Freezing one spin at a time: a lower bound for 2,2′-bipyrrole in the Hubbard model

The molecule is C₈H₈N₂, with the SMILES c1c[nH]c(-c2ccc[nH]2)c1. Its 10 heavy atoms, numbered in that order, have one π orbital each, and the 11 bonds are 1–2–…–9, 1–10, 4–10 and 5–9. The Hamiltonian is H = −t Σ hᵢⱼ + Σ εᵢnᵢ + U Σ nᵢ↑nᵢ↓, where hᵢⱼ = Σσ (c†ᵢσ cⱼσ + h.c.) hops along a bond. Here t = 1 and U = 4, so energies are in units of t. The site energy εᵢ is −3.5 on nitrogens 3 and 9, and 0 elsewhere.

We bound E₀, the lowest energy of this finite lattice model with 12 π electrons, from below using only 10×10 matrices.

Bounds are rounded outwards (lower ones down, upper ones up), unless marked “about”. Gaps and percentages come from the printed numbers.

The Hückel levels are −4.120, −3.988, −1.573, −1.378, −1, −0.334, 0.650, 1.273, 1.543 and 1.927, so 12 free electrons close a shell below a gap of 0.984. Minimizing the one-body part and the interaction separately gives about −16.79. From above, the best determinant found, which breaks spin symmetry with |n↑ − n↓| up to 0.78, gives −10.489 and a Lanczos vector of spin 0 over 44,100 determinants gives E₀ ≤ −11.638, a correlation energy of 1.149.

Every multiplet has a state with six electrons of each spin. Write H = H↑ + H↓, where H↑ has the up spins' one-body terms and half of the interaction. The down electrons don't move in H↑ (a Falicov–Kimball model), so its minimum is found by freezing them on six atoms, raising those by 2, and filling the lowest six levels. H↓ has the same minimum. There are 210 patterns, in 110 symmetry classes, and all were bounded in interval arithmetic in <0.01 s. These are the lowest eight and the highest two. A bond is cut if just one of its ends holds a frozen electron.

frozen on | equivalent patterns | bonds cut | moving electrons there | energy ≥
{1, 4, 5, 6, 7, 8} | 2 | 6 | 2.36 | −7.0719
{2, 4, 5, 6, 7, 10} | 2 | 6 | 2.37 | −7.0326
{1, 2, 5, 6, 7, 10} | 2 | 5 | 2.36 | −7.0192
{1, 4, 5, 6, 7, 10} | 1 | 4 | 2.34 | −7.0131
{1, 2, 4, 5, 6, 8} | 2 | 8 | 2.42 | −7.0038
{1, 2, 4, 6, 7, 8} | 2 | 7 | 2.41 | −7.0002
{2, 4, 5, 6, 7, 8} | 2 | 6 | 2.39 | −6.9880
{1, 2, 4, 5, 6, 7} | 2 | 6 | 2.40 | −6.9653
{1, 2, 3, 6, 9, 10} | 2 | 6 | 3.24 | −5.2141
{3, 5, 6, 7, 8, 9} | 2 | 3 | 3.30 | −5.0412

With {1, 4, 5, 6, 7, 8} frozen, the filled levels are −3.959, −3.850, −0.786, −0.115, 0.472 and 1.167, and the next is 2.234. Before rounding, the filled levels add up to the table's first energy, so E₀ ≥ 2×(−7.0719) = −14.1438. That closes 51% of the distance from −16.79 to the upper bound and leaves 218% of the correlation energy.

Nothing yet makes the frozen and the moving electrons share one density, as the two spins do at Sᶻ = 0 in any multiplet. Adding Σ wᵢ(nᵢ↑ − nᵢ↓) to H↑ and subtracting it from H↓ leaves H unchanged, and keeps the halves mirror images. A moving electron now pays wᵢ and a frozen one −wᵢ. The table gives mean densities per spin and atom for the pattern above, each rounded on its own, and tuned values of w, with w₁ = 0.

equivalent atoms | frozen | moving | trial state | w
1, 7 | 1 | 0.37 | 0.53 | 0
2, 8 | 1/2 | 0.63 | 0.52 | 0.01
3, 9 | 0 | 0.97 | 0.90 | 0.5
4, 5 | 1 | 0.41 | 0.52 | −0.03
6, 10 | 1/2 | 0.62 | 0.53 | 0.02

lowest patterns now | bonds cut | filled levels' sum ≥ | Σw over the pattern | energy ≥
{1, 3, 4, 6, 8, 9} | 9 | −5.0851 | 1 | −6.0851
{1, 4, 6, 7, 8, 9} | 7 | −5.5838 | 0.5 | −6.0838
{1, 4, 5, 6, 8, 9} | 6 | −5.6133 | 0.47 | −6.0833
{2, 3, 5, 6, 7, 10} | 7 | −5.5624 | 0.52 | −6.0824
{1, 3, 4, 6, 7, 8} | 7 | −5.5816 | 0.5 | −6.0816
{1, 2, 5, 6, 7, 10} | 5 | −6.0567 | 0.02 | −6.0767

So E₀ ≥ 2×(−6.0851) = −12.1702, and the gap shrinks by 79%, to 46% of the correlation energy. For other electron numbers N the same steps give:

U | N | a lowest pattern at w = 0 | bonds cut | E₀ ≥ | with tuned w | E₀ ≤ (determinant)
4 | 10 | {2, 4, 6, 8, 10} | 9 | −19.410 | −15.047 | −13.111
4 | 14 | {1, 2, 4, 5, 6, 7, 10} | 4 | −6.769 | −5.203 | −3.725